Is there a gap in a qubit chain with the moves 001 ↔ 100, 010 ↔ 101 and 011 ↔ 110?

Each site of an infinite chain has the states |0⟩, |1⟩, and H = Σhᵢ, where hᵢ acts on 3 consecutive sites as 3P₁ + 2P₂ + P₃ + P₄, with orthogonal projectors on
P₁: 2|001⟩ − |100⟩
P₂: |010⟩ − 2|101⟩
P₃: |011⟩ − 3|110⟩
P₄: |111⟩
Bound Δ, the infimum of the positive spectrum over all finite defects and domain walls between zero-energy states.

All bounds are rounded outwards (lower ones down, upper ones up). The percentage width comes from the printed bounds, as does the percentage after “at least”, which is rounded down.

Up to period 3, the repeating pattern on which no term acts is 0.

Upper bounds. H maps a finite defect in such patterns only to other shapes and positions of it, and any positive level among these is at least Δ (z is the Bloch phase per step, tried at ±1). A search of hundreds of defects for low levels gave this example:
- …000 1 000… reaches more than 1000 shapes. Keeping 3, 10, 40, 200, 1000 of them, always adding the narrowest neighbour (widths up to 4, 5, 7, 10, 12), and minimizing ⟨H²⟩/⟨H⟩, which ignores zero modes, gives Δ ≤ 1.05, 0.882, 0.818, 0.792, 0.786, the last at z = 1.

On 4 sites, h₁+h₂ splits the strings on which it acts into connected classes:
0001 0100 0111 1010 1101: [[24,−12,0,0,0], [−12,10,0,−8,0], [0,0,11,0,−3], [0,−8,0,20,−8], [0,0,−3,−8,25]]/10, characteristic polynomial 1250x⁵ − 11250x⁴ + 35725x³ − 46875x² + 21642x − 432, eigenvalues 0.0209, 1.02, 1.63, 2.92, …
0010 0101 1000 1011 1110: [[28,−8,−12,0,0], [−8,20,0,−8,0], [−12,0,6,0,0], [0,−8,0,17,−3], [0,0,0,−3,19]]/10, characteristic polynomial 1250x⁵ − 11250x⁴ + 35425x³ − 45875x² + 20192x − 12, eigenvalues 0.000595, 0.938, 1.87, 2.47, …
0011 0110 1001 1100: [[25,−3,−12,0], [−3,10,0,−3], [−12,0,30,−12], [0,−3,−12,15]]/10, characteristic polynomial 100x⁴ − 800x³ + 1969x² − 1746x + 441, eigenvalues 0.418, 1.17, 2.08, 4.33
1111: 2

On 5 sites, h₁+h₂+h₃ has these classes:
the 10 strings connected to 00001: eigenvalues 0.0108, 1.02, 1.49, 1.95, …
the 10 strings connected to 00010: eigenvalues 0.0320, 1.19, 1.52, 1.94, …
the 10 strings connected to 00011: eigenvalues 0.391, 1.04, 1.79, 2.07, …
11111: 3

A short certificate, checked exactly, is M = −0.03{h₁,h₂} + 0.06{h₂,h₃} + 0.5{h₃,h₄} + 0.47{h₄,h₅} + 0.05{h₁,h₃} + 0.31{h₂,h₄} + 0.64{h₃,h₅} + 0.4{h₁,h₄} + 0.6{h₂,h₅} + {h₁,h₅} + ΣᵢΣ_P aᵢ(P) g(P) Pᵢ ≥ 0, where h = Σg(P) P:
projector | g | a₁, a₂, a₃, a₄, a₅ | g − Σa
P₁ | 3 | 0.05, 0.35, 0.8, 0.5, 0.8 | 0.5
P₂ | 2 | 0.05, 0.3, 1, 0.3, −0.15 | 0.5
P₃ | 1 | 0.25, 0.6, 0.85, 0, −1.2 | 0.5
P₄ | 1 | 0.5, 0.6, 0.4, −0.4, −0.6 | 0.5
The anticommutators have total weight 1 at each distance up to 4, as in H², and farther terms commute and have products ≥ 0. So the translates of M add up to at most H² − 0.5H, and Δ ≥ 0.5.

Lower bounds. Let εₘ be the least nonzero level of m consecutive terms with open ends. Terms more than 2 apart commute, so their products are ≥ 0, and ‖h‖ ≤ 3. Squaring the block and adding its translates, as Knabe did, then gives Δ ≥ (mεₘ − 2² × 3)/(m − 2), which no length below makes positive. More flexibly, a semidefinite program makes Σᵢⱼhᵢhⱼ/(m − |i − j|) − γΣhᵢ/m + Y⊗1 − 1⊗Y ≥ 0 on the block, where Y acts on the excited states of m − 1 terms, within each class of strings that they connect. Over all translates Y cancels and only distant products are missing, so H² ≥ γH and Δ ≥ γ.
m | largest matrix | εₘ ≥ | in the class of | unknowns in Y | γ | seconds
3 | 10 | 0.0107 | 00001 | 41 | 0.539 | 0.05
4 | 21 | 0.0152 | 000010 | 166 | 0.621 | 0.06
5 | 42 | 0.0181 | 0000001 | 673 | 0.697 | 0.3
6 | 85 | 0.0198 | 00000010 | 2710 | 0.733 | 7
7 | 170 | 0.0206 | 000000001 | – | not run | 0.06

What mattered at m = 5. Each version of that inequality is limited by a worst block state (uncertified), whose products at distance 0, 1, … add up to about the best γ, in units of its energy. With Y = 0 it has 15, 29, 34, 16, 6% of its energy on successive terms, whereas Y forces equal shares.
version | % of its energy in the leading parts of h | products by distance | γ
Y = 0 | P₂: 56, P₃: 27, P₁: 16, P₄: 1 | 1.873, −1.437, −1.167, 0.055, 0.032 | none
no products beyond distance 2 | P₁: 91, P₂: 4, P₃: 4, the rest: 1 | 2.869, −0.070, −2.222 | 0.576
full | P₁: 91, P₂: 7, P₃: 2, the rest: <1 | 2.881, 0.065, −2.318, 0.038, 0.031 | 0.697

So 0.733 ≤ Δ ≤ 0.786, a width of 6.7% of the upper bound. The level ε₇ ≤ 0.0207, with 12, 25, 31, 17, 9, 5, 1% of its energy on successive terms, lies at least 97% below Δ: the ends put it inside the bulk gap.